Klein–Gordon levels of a spinless particle in the cut-off Coulomb potential, from both sides

In the continuum in two dimensions (ħ = c = 1, unit mass), (E − V)²ψ = (1 − ∇²)ψ with V = −0.4/(r + 3). Bound the lowest positive E for m = 0, |m| = 1 and |m| = 2. Errors are relative to the binding energy 1 − E.

Bounds are rounded outwards (lower ones down, upper ones up). Errors come from the printed numbers.

In each sector, and for any φ(r), completing a square gives 1 − ∇² ≥ M = 1 + φ′ + (2|m| + 1)φ/r − φ². A solution needs (E − V)² ≥ M somewhere, and V ≤ 0, so E ≥ inf L with L = V + √M. From above, a trial energy E < 1 is at or above the level once ⟨(E − V)²⟩ ≥ 1 + ⟨p²⟩ in some state, so any reduced radial function u gives E ≤ ⟨V⟩ + √(1 + ⟨p²⟩ − ⟨V²⟩ + ⟨V⟩²). From a simple start, and with coefficients from convex optimization, each step adds the term that does best and can be rounded and proved in interval arithmetic, with near ties going to the shorter formula. A few of the others, picked by rank, are compared with it, using unrounded and uncertified optima. The tables give L at a few radii, the lower bound's error, and the time to round and prove it. Errors are measured from the middle of a validated node count's interval.

Take m = 0.
1. With φ = 0.2, M = 0.2/r + 0.96 and L ≥ 0.9465, tightest at r ≈ 3.0.
2. Adding r/√(25 + r²) removes 86% of the error. That gain would be 97% as large with r/(2 + r) and 51% with r/(10 + r). With φ = 0.06 + 0.18r/√(25 + r²), M = 0.06/r + 0.9964 + 0.36/√(25 + r²) − 0.0216r/√(25 + r²) − 0.0324r²/(25 + r²) − 0.18r²/(25 + r²)^(3/2) and L ≥ 0.9568, tightest at r ≈ 1.5 and 7.4.
3. Adding r/(2 + r) removes 81% of the error. That gain would be 87% as large with r/(4 + r²) and 7.0% with r/√(0.04 + r²). The constant drops out. With φ = 0.08r/√(25 + r²) + 0.17r/(2 + r), M = 1 + 0.16/√(25 + r²) + 0.34/(2 + r) − 0.0064r²/(25 + r²) − 0.0272r²/((2 + r)√(25 + r²)) − 0.17r/(2 + r)² − 0.0289r²/(2 + r)² − 0.08r²/(25 + r²)^(3/2) and L ≥ 0.95819, tightest at r ≈ 5.7.
4. Adding r/(5 + r) removes 70% of the error. That gain would be 90% as large with r/√(400 + r²) and 3.3% with r/(0.04 + r²). With φ = 0.025r/√(25 + r²) + 0.152r/(2 + r) + 0.1064r/(5 + r), φ′ + φ/r = 0.025(50 + r²)/(25 + r²)^(3/2) + 0.152(4 + r)/(2 + r)² + 0.1064(10 + r)/(5 + r)² and L ≥ 0.958415, tightest at r ≈ 2.0 and 7.6.
A node count gives 0.9585124 < E < 0.9585125.
step | L(0.5) | L(2) | L(4.6) | L(8.4) | L(20) | error | time
1 | 1.0519 | 0.9496 | 0.9491 | 0.9568 | 0.9675 | 29% | 20 ms
2 | 0.9744 | 0.9574 | 0.9577 | 0.9570 | 0.9610 | 4.1% | 60 ms
3 | 0.95918 | 0.95839 | 0.95826 | 0.95857 | 0.96171 | 0.78% | 90 ms
4 | 0.96017 | 0.958421 | 0.958464 | 0.958419 | 0.958644 | 0.23% | 0.2 s
u = √r e^(−0.17r) has ⟨p²⟩ = 0.0289, ⟨V⟩ ≈ −0.054378 and ⟨V²⟩ ≈ 0.003487, so the root is about 1.014086 and E ≤ 0.9598 (3.1%). u = √r e^(−0.235√(r² + 16)) has ⟨p²⟩ ≈ 0.0295516, ⟨V⟩ ≈ −0.0559206 and ⟨V²⟩ ≈ 0.0035639, so the root is about 1.0144530 and E ≤ 0.958533 (0.050%). The Schrödinger level, near 0.958836 with its rest mass, is too high by about 0.78%.

Take |m| = 1. As V ≥ −0.4/r, N = ½ + √(1 − 0.16) ≈ 1.41652 gives E ≥ N/√(N² + 0.16) ≥ 0.9623 (110%).
1. With φ = 0.16, M = 0.48/r + 0.9744 and L ≥ 0.9803, tightest at r ≈ 10.
2. Adding r/√(100 + r²) removes 90% of the error. That gain would be 98% as large with r/(4 + r²). With φ = 0.08 + 0.0931r/√(100 + r²), M = 0.24/r + 0.9936 + 0.3724/√(100 + r²) − 0.014896r/√(100 + r²) − 0.00866761r²/(100 + r²) − 0.0931r²/(100 + r²)^(3/2) and L ≥ 0.9819, tightest at r ≈ 5.3 and 17.
3. Adding r/(2 + r) removes 71% of the error. That gain would be 67% as large with r/√(4 + r²). The constant drops out. With φ = 0.04r/√(100 + r²) + 0.1389r/(2 + r), M = 1 + 0.5556/(2 + r) + 0.16/√(100 + r²) − 0.1389r/(2 + r)² − 0.01929321r²/(2 + r)² − 0.011112r²/((2 + r)√(100 + r²)) − 0.0016r²/(100 + r²) − 0.04r²/(100 + r²)^(3/2) and L ≥ 0.982027, tightest at r ≈ 5.0 and 14.
A node count gives 0.98207951 < E < 0.98207952.
step | L(3) | L(7) | L(12) | L(19) | L(30) | error | time
1 | 0.9984 | 0.9813 | 0.9805 | 0.9816 | 0.9831 | 9.9% | 10 ms
2 | 0.98383 | 0.98200 | 0.98198 | 0.98192 | 0.98226 | 1.0% | 60 ms
3 | 0.982365 | 0.982060 | 0.982034 | 0.982080 | 0.982331 | 0.29% | 0.1 s
u = r^(3/2) e^(−0.15r) has ⟨p²⟩ = 9/400 = 0.0225, ⟨V⟩ ≈ −0.028870 and ⟨V²⟩ ≈ 0.000988, so the root is about 1.011111 and E ≤ 0.98225 (0.95%). u = r^(3/2) e^(−0.164√(r² + 25)) has ⟨p²⟩ ≈ 0.02174453, ⟨V⟩ ≈ −0.02866269 and ⟨V²⟩ ≈ 0.00095410, so the root is about 1.01074823 and E ≤ 0.9820856 (0.034%).

Take |m| = 2. As V ≥ −0.4/r, N = ½ + √(4 − 0.16) ≈ 2.45959 gives E ≥ N/√(N² + 0.16) ≥ 0.98703 (40%).
1. With φ = 0.12, M = 0.6/r + 0.9856 and L ≥ 0.99037, tightest at r ≈ 19.
2. Adding e^(−0.1r) removes 90% of the error. That gain would be about as large with r/√(400 + r²). With φ = 0.125 − 0.0549e^(−0.1r), M = 0.625/r + 0.984375 − 0.2745e^(−0.1r)/r + 0.019215e^(−0.1r) − 0.00301401e^(−0.2r) and L ≥ 0.990716, tightest at r ≈ 11 and 26.
3. Adding 1/(2 + r) removes 53% of the error. That gain would be 76% as large with r/(10 + r). With φ = 0.1304 − 0.025e^(−0.1r) − 0.2098/(2 + r), M = 0.652/r + 0.98299584 − 0.125e^(−0.1r)/r + 0.00902e^(−0.1r) − 0.000625e^(−0.2r) − 1.049/(r(2 + r)) + 0.05471584/(2 + r) − 0.01049e^(−0.1r)/(2 + r) + 0.16578396/(2 + r)² and L ≥ 0.990736, tightest at r ≈ 9.0 and 26.
A node count gives 0.990753514 < E < 0.990753515.
step | L(8) | L(15) | L(24) | L(35) | L(50) | error | time
1 | 0.99349 | 0.99050 | 0.99047 | 0.99084 | 0.99125 | 4.1% | 20 ms
2 | 0.990821 | 0.990742 | 0.990719 | 0.990759 | 0.990935 | 0.41% | 60 ms
3 | 0.990743 | 0.990756 | 0.990737 | 0.990758 | 0.990846 | 0.19% | 0.1 s
u = r^(5/2) e^(−0.12r) has ⟨p²⟩ = 9/625 = 0.0144, ⟨V⟩ ≈ −0.0163754 and ⟨V²⟩ ≈ 0.0003110, so the root is about 1.0071530 and E ≤ 0.990778 (0.26%). u = r^2.79 e^(−0.132r) has ⟨p²⟩ ≈ 0.014031159, ⟨V⟩ ≈ −0.016218422 and ⟨V²⟩ ≈ 0.000300828, so the root is about 1.006972377 and E ≤ 0.99075396 (0.0048%).

Without the node counts, the best bounds above put the steps from one of these levels to the next between 0.02349 and 0.02368, and between 0.008650 and 0.008727.